Free energy of the face-cubic ferromagnet on the square-kagome lattice

The infinite square-kagome lattice has sites A to F in each cell (x,y). The bonds are A–B, A–C, A–D, A–F(0,−1), B–C(1,0), B–E, B–F(0,−1), C–D, C–E(−1,0), D–E, D–F, E–F and their translates, where a bare letter means cell 0. Each site has a unit vector along one of the axes X, Y, Z or their opposites x, y, z, and cᵢⱼ is the scalar product of two of them. The Boltzmann weight has a factor 2^cᵢⱼ for each bond. Z sums these weights on a box of N sites with free boundaries. Bound p = lim (ln Z)/N, which is −βf per site.

Bounds are rounded outwards (lower ones down, upper ones up). Gaps and percentages come from the printed numbers.

The best product state found is uniform. Its mean log weight is zero, so its entropy gives p ≥ 1.7917 (Gibbs–Bogoliubov).

Order the sites by y, then x, then letter, and write the weight as a product of one factor W per site, which depends on that site and on a few earlier ones, its shield. Summing over the last site turns its W into a number R(shield), and so on backwards, so each site multiplies Z by between min R and max R. Moving a positive factor from some sites in one W to their translates in another leaves p unchanged, and can make R more even. Each site is numbered 0, and its shield 1, 2, … is the first k of its list, but always includes those before the semicolon, with which it interacts.
A: F(0,−1); B(−1,0), E(−1,0), F(1,−1), F(−1,0)
B: A, F(0,−1); F(1,−1), B(−1,0), E(−1,0)
C: A, E(−1,0), B(−1,0); B, F(1,−1)
D: C, A; B, F(1,−1), F(−1,0)
E: D, B; F(1,−1), F(−1,0), F(2,−1)
F: E, D; F(−1,0), F(1,−1), F(−2,0)
Shield states are listed up to rotations and reflections of all the spins together.

With nothing moved, only the sites that interact with site 0 matter.
A: W = 2^c₀₁, and R = 2 + 4 + 1/2 = 13/2 always.
B: W = 2^(c₀₁ + c₀₂), so R(XX) = 4 + 4 + 1/4 = 33/4, R(XY) = 2×2 + 2 + 2×1/2 = 7, R(Xx) = 6.
C: W = 2^(c₀₁ + c₀₂ + c₀₃), so R(XXX) = 8 + 4 + 1/8 = 97/8, R(XXY) = R(XYX) = R(XYY) = 4 + 2 + 2 + 1/4 + 1/2 = 35/4, R(XYZ) = 3×2 + 3×1/2 = 15/2, and otherwise R = 13/2.
D: W = 2^(c₀₁ + c₀₂), so R(XX) = 4 + 4 + 1/4 = 33/4, R(XY) = 2×2 + 2 + 2×1/2 = 7, R(Xx) = 6.
E: W = 2^(c₀₁ + c₀₂), so R(XX) = 4 + 4 + 1/4 = 33/4, R(XY) = 2×2 + 2 + 2×1/2 = 7, R(Xx) = 6.
F: W = 2^(c₀₁ + c₀₂), so R(XX) = 4 + 4 + 1/4 = 33/4, R(XY) = 2×2 + 2 + 2×1/2 = 7, R(Xx) = 6.
Hence 13/2 × 6 × 13/2 × 6 × 6 × 6 ≤ e^(6p) ≤ 13/2 × 33/4 × 97/8 × 33/4 × 33/4 × 33/4, and 1.818 ≤ p ≤ 2.135.

At k = 1, move factors from 1,2 of B to 0,1 of A; 1,2 of D to 0,1 of C and 1,2 of F to 0,1 of E.
A: W = 2^c₀₁ · (7/6)^c₀₁, and R = 7/3 + 4 + 3/7 = 142/21 always.
B: W = 2^(c₀₁ + c₀₂) · (6/7)^c₁₂, so R(XX) = 24/7 + 4×6/7 + 3/14 = 99/14, R(XY) = R(Xx) = 2×2 + 2 + 2×1/2 = 7.
C: W = 2^(c₀₁ + c₀₂ + c₀₃) · (7/6)^c₀₁, so R(XXX) = 28/3 + 4 + 3/28 = 1129/84, R(XXY) = R(XYX) = 197/21, R(XXx) = R(XYy) = R(XxX) = 142/21, R(XYY) = 757/84, R(XYZ) = 163/21, R(XYx) = R(XxY) = 137/21, R(Xxx) = 7/12 + 4 + 12/7 = 529/84.
D: W = 2^(c₀₁ + c₀₂) · (6/7)^c₁₂, so R(XX) = 24/7 + 4×6/7 + 3/14 = 99/14, R(XY) = R(Xx) = 2×2 + 2 + 2×1/2 = 7.
E: W = 2^(c₀₁ + c₀₂) · (7/6)^c₀₁, so R(XX) = 14/3 + 4 + 3/14 = 373/42, R(XY) = 7/3 + 2 + 2 + 3/7 + 1/2 = 305/42, R(Xx) = 7/6 + 4 + 6/7 = 253/42.
F: W = 2^(c₀₁ + c₀₂) · (6/7)^c₁₂, so R(XX) = 24/7 + 4×6/7 + 3/14 = 99/14, R(XY) = R(Xx) = 2×2 + 2 + 2×1/2 = 7.
Hence 142/21 × 7 × 529/84 × 7 × 253/42 × 7 ≤ e^(6p) ≤ 142/21 × 99/14 × 1129/84 × 99/14 × 373/42 × 99/14, and 1.897 ≤ p ≤ 2.094.

Next, arbitrary moved factors are optimized for each side separately, the lower one by a local search. The upper bound is then the Markov entropy decomposition, which replaces the entropy per site by that of a site given its shield. Gaps are relative to Δ = p − 1.7918, the gain over uniformly random states, which is 0.188 at the midpoint of the best bounds.
k | shield states | p ≥ | p ≤ | gap/Δ | time
1 | 24 | 1.904 | 2.065 | 86% | 0.09 s
2 | 26 | 1.904 | 2.052 | 79% | 0.09 s
3 | 66 | 1.969 | 1.995 | 14% | 0.1 s
4 | 288 | 1.9768 | 1.9831 | 3.4% | 0.2 s
5 | 1,416 | 1.9791 | 1.9807 | 0.85% | 2 s

The Bethe approximation, 1.9518, lies 15% of Δ below the best lower bound. At k = 4, the upper bound is 2.135 with nothing moved, no better with one-site factors, 1.9842 with pairs and 1.9831 with triples, as with all factors.

The local distribution that attains the k = 5 upper bound has, uncertified, ⟨cᵢⱼ⟩ = 0.300, against 0 in the product state. With the weight 2^(cᵢⱼ) changed to w^(cᵢⱼ), w = 40/21 gives p ≤ 1.9528 and w = 21/10 gives p ≤ 2.0114. As p is convex in ln w, with slope 2⟨cᵢⱼ⟩, chords to p ≥ 1.9791 prove 0.269 ≤ ⟨cᵢⱼ⟩ ≤ 0.332, averaged over bonds. For the entropy s = p − 2⟨cᵢⱼ⟩ ln(2) that means 1.518 ≤ s ≤ 1.608, out of ln 6 = 1.792.